Effective mass along ∇z from the ground state's density, in a hexagonal lattice with space group P6₃/mmc

In the infinite continuum, H = −∇² + (∇²√ρ)/√ρ has ground state √ρ, where

ρ = 1 + 0.15 C₁ − 0.08 C₂
C₁ = [sin x − sin y − sin(x − y)] sin z
C₂ = cos(2x − y) + cos(x − 2y) + cos(x + y)

The coordinates are the phases of the reciprocal basis vectors, in which ∇² = ∂x² + ∂x∂y + ∂y² + 1.5∂z². For small k along ∇z the lowest band is φ|k|². Bound φ = m/m*, which is also a mean-field condensate's superfluid fraction at this density.

Bounds are rounded outwards (lower ones down, upper ones up). Percentages come from the printed numbers.

For periodic u, the state √ρ exp(iκ(z + u)) has energy κ²J, where J = ⟨ρ|∇(z + u)|²⟩ is a mean over the cell. The best u is exact to order κ², so φ = min J/1.5. Subdividing the cell proves 0.37 ≤ ρ ≤ 1.25, so φ ≥ 0.37. By Cauchy–Schwarz, any conserved current also gives a lower bound. A uniform one gives φ ≥ 1/⟨1/ρ⟩ ≥ 0.96, and straight streamlines (Leggett) the mean of each line's harmonic mean, φ ≥ 0.98. At fixed z, ρ averages to 1, so no u(z) improves on φ ≤ 1.

Any u has a residual r = ∇·ρ∇(z + u), and correcting it would lower J by exactly ⟨r (−∇·ρ∇)⁻¹ r⟩. Replacing ρ there by its extremes puts the minimum between J − R/0.37 and J − R/1.25, where R = ⟨r (−∇²)⁻¹ r⟩. These seven waves are needed, with −∇²f = tf:

wave | t | mean square
f₁ = [sin x − sin y − sin(x − y)] cos z | 2.5 | 3/4
f₂ = [sin 2x − sin 2y − sin(2x − 2y)] cos z | 5.5 | 3/4
f₃ = sin 2z | 6 | 1/2
f₄ = [cos x + cos y + cos(x − y)] sin 2z | 7 | 3/4
f₅ = [sin(3x − 2y) − sin(3x − y) + sin(2x − 3y) − sin(2x + y) − sin(x − 3y) + sin(x + 2y)] cos z | 8.5 | 3/2
f₆ = [cos(2x − y) + cos(x − 2y) + cos(x + y)] sin 2z | 9 | 3/4
f₇ = [cos 2x + cos 2y + cos(2x − 2y)] sin 2z | 10 | 3/4

∇z·∇C₁ = 1.5 f₁ and ∇z·∇C₂ = 0. So u = 0 has r = 0.225 f₁ and R = 0.225²×(3/4)/2.5 ≈ 0.01519, giving 0.972 ≤ φ ≤ 0.992, which gains nothing from below. Next vary u in f₁.

−∇·(C₁∇f₁) = (9/4) f₃ − (7/4) f₄ + (9/4) f₆ − (5/4) f₇
−∇·(C₂∇f₁) = f₁ − (5/2) f₂ − 2 f₅

With coefficient c₁, J = 1.5 − 0.3375 c₁ + 1.815 c₁². Near its minimum, u = 0.093 f₁ has J ≈ 1.484310 and
r = −0.00006 f₁ − 0.0186 f₂ − 0.0313875 f₃ + 0.0244125 f₄ − 0.01488 f₅ − 0.0313875 f₆ + 0.0174375 f₇.
Then R ≈ 0.000337 (its largest parts being 24% from f₆, 24% from f₃ and 19% from f₄), so 0.98893 ≤ φ ≤ 0.98937. The best u has the symmetry of ∇z·∇ρ, and all such waves up to a cutoff give:

symmetrized waves in u | J/1.5 ≤ | φ ≥ | φ ≤ | width/(1 − φ) | time
1 with t ≤ 2.5 | 0.98955 | 0.98893 | 0.98937 | 4.1% | 1 ms
3 with t ≤ 6 | 0.98946 | 0.98901 | 0.98933 | 3.0% | 5 ms
7 with t ≤ 10 | 0.989267 | 0.989238 | 0.989259 | 0.20% | 0.9 ms
16 with t ≤ 19 | 0.9892551 | 0.9892499 | 0.9892536 | 0.034% | 0.9 ms
37 with t ≤ 33 | 0.98925273 | 0.98925257 | 0.98925269 | 0.0011% | 6 ms

So 1.01086406 ≤ m*/m ≤ 1.01086420. Second order in ρ − 1 gives 1 − 0.01519/1.5, which is provably too high, by about 5.8% of 1 − φ. Along ∇x, φ lies in [0.9911, 0.9912], so that direction is lighter.

Changing the modulation gives:

ρ | second order | certified φ
1 + 0.075 C₁ − 0.04 C₂ | 0.9975 | [0.9974, 0.9975]
1 − 0.08 C₂ | 1 | 1
1 + 0.15 C₁ | 0.9899 | [0.9897, 0.9898]